Testing the largest local energy for a linear-plus-quartic potential on the line

(a) A particle on the line has H = −d²/dx² + V with V = x⁴ + |x| (ħ²/2m = 1). E₀ is its lowest energy. The ground state has no node, so work among even states. By symmetry all formulas are written for x > 0. Let φ > 0 have −φ′/φ = W, where W = 3x². Prove or refute the claim E₀ ≤ sup Hφ/φ.
(b) As in (a), with V = 2x⁴ + |x| and W = 4x².
(c) As in (a), with V = 4x⁴ + |x| and W = 2x² + x/2.

Bounds are rounded outwards (lower ones down, upper ones up). Gaps and percentages come from the rounded numbers as printed.

(a) The local energy is U = Hφ/φ = V + W′ − W². Here
  W′ = 6x and W² = 9x⁴
  U = 7x − 8x⁴
  19/6 − U = 8x⁴ − 7x + 19/6 = 8(x² − 3/8)² + 6(x − 7/12)² ≥ 0
so sup U ≤ 19/6 < 3.167. As φ = e^(−x³) decays, its energy is an average of U, and the claim is true.

The other half of Barta's inequality, E₀ ≥ inf U, holds for any other W too, and needs no decay. With W = ax, U = x⁴ − a²x² + x + a, and inf U is largest near a = 1.37. For W = 7x/5,
  W′ = 7/5 and W² = 49x²/25
  U = x⁴ − 49x²/25 + x + 7/5
  U − 121/90 = x⁴ − 49x²/25 + x + 1/18 = (x − 5/6)²(x² + 5x/3 + 59/900) + (13/225)(x − 5/12)² ≥ 0
so E₀ ≥ 121/90 > 1.344.

Upper bound. The state ψ = e^(−a²x²/2) has ⟨xⁿ⁺²⟩/⟨xⁿ⟩ = (n + 1)/(2a²) and ⟨x⟩ = 1/(√π·a), and kinetic energy a²/2. So ⟨H⟩ = a²/2 + 3/(4a⁴) + 1/(√π·a), which has a minimum near a = 1.27, and a = 4/3 gives E₀ ≤ 8/9 + 243/1024 + 3/(4√π) < 1.550.

So 1.344 ≤ E₀ ≤ 1.550, a gap of 13% of the zero-point energy. Numerically (uncertified) E₀ ≈ 1.5304. On the same scale the lower bound misses it by 12%, and the upper bounds 3.167 and 1.550 by 107% and 1.3%.

(b) Here
  W′ = 8x and W² = 16x⁴
  U = 9x − 14x⁴
  147/40 − U = 14x⁴ − 9x + 147/40 = 14(x² − 3/10)² + (42/5)(x − 15/28)² + 3/700 ≥ 0
so sup U ≤ 147/40 = 3.675. As φ = e^(−4x³/3) decays, its energy is an average of U, and the claim is true.

With W = ax, U = 2x⁴ − a²x² + x + a, and inf U is largest near a = 1.54. For W = 8x/5,
  W′ = 8/5 and W² = 64x²/25
  U = 2x⁴ − 64x²/25 + x + 8/5
  U − 3/2 = 2x⁴ − 64x²/25 + x + 1/10 = x(x − 2/3)²(2x + 8/3) + (8/75)(x − 125/144)² + 763/38880 ≥ 0
so E₀ ≥ 3/2 = 1.5.

Upper bound. The state ψ = e^(−a²x²/2) has ⟨xⁿ⁺²⟩/⟨xⁿ⟩ = (n + 1)/(2a²) and ⟨x⟩ = 1/(√π·a), and kinetic energy a²/2. So ⟨H⟩ = a²/2 + 3/(2a⁴) + 1/(√π·a), which has a minimum near a = 1.40, and a = 3/2 gives E₀ ≤ 9/8 + 8/27 + 2/(3√π) < 1.798.

So 1.500 ≤ E₀ ≤ 1.798, a gap of 17% of the zero-point energy. Numerically (uncertified) E₀ ≈ 1.7591. On the same scale the lower bound misses it by 15%, and the upper bounds 3.675 and 1.798 by 109% and 2.2%.

(c) Here
  W′ = 4x + 1/2 and W² = 4x⁴ + 2x³ + x²/4
  U = −2x³ − x²/4 + 5x + 1/2
  27/8 − U = 2x³ + x²/4 − 5x + 23/8 = (x − 7/8)²(2x + 15/4) + x/32 + 1/256 ≥ 0
so sup U ≤ 27/8 = 3.375. As φ = e^(−2x³/3 − x²/4) decays, its energy is an average of U, and the claim is true.

With W = bx² + ax, U = (4 − b²)x⁴ − 2abx³ − a²x² + (2b + 1)x + a, and inf U is largest near a = 1.85 and b = 0.397. For W = x²/2 + 11x/6,
  W′ = x + 11/6 and W² = x⁴/4 + 11x³/6 + 121x²/36
  U = 15x⁴/4 − 11x³/6 − 121x²/36 + 2x + 11/6
  U − 11/6 = 15x⁴/4 − 11x³/6 − 121x²/36 + 2x = x(x − 2/3)²(15x/4 + 71/288) + (841/288)x(x − 70/87)² ≥ 0
so E₀ ≥ 11/6 > 1.833.

Upper bound. The state ψ = e^(−a²x²/2) has ⟨xⁿ⁺²⟩/⟨xⁿ⟩ = (n + 1)/(2a²) and ⟨x⟩ = 1/(√π·a), and kinetic energy a²/2. So ⟨H⟩ = a²/2 + 3/a⁴ + 1/(√π·a), which has a minimum near a = 1.55, and a = 3/2 gives E₀ ≤ 9/8 + 16/27 + 2/(3√π) < 2.094.

So 1.833 ≤ E₀ ≤ 2.094, a gap of 13% of the zero-point energy. Numerically (uncertified) E₀ ≈ 2.0630. On the same scale the lower bound misses it by 11%, and the upper bounds 3.375 and 2.094 by 64% and 1.5%.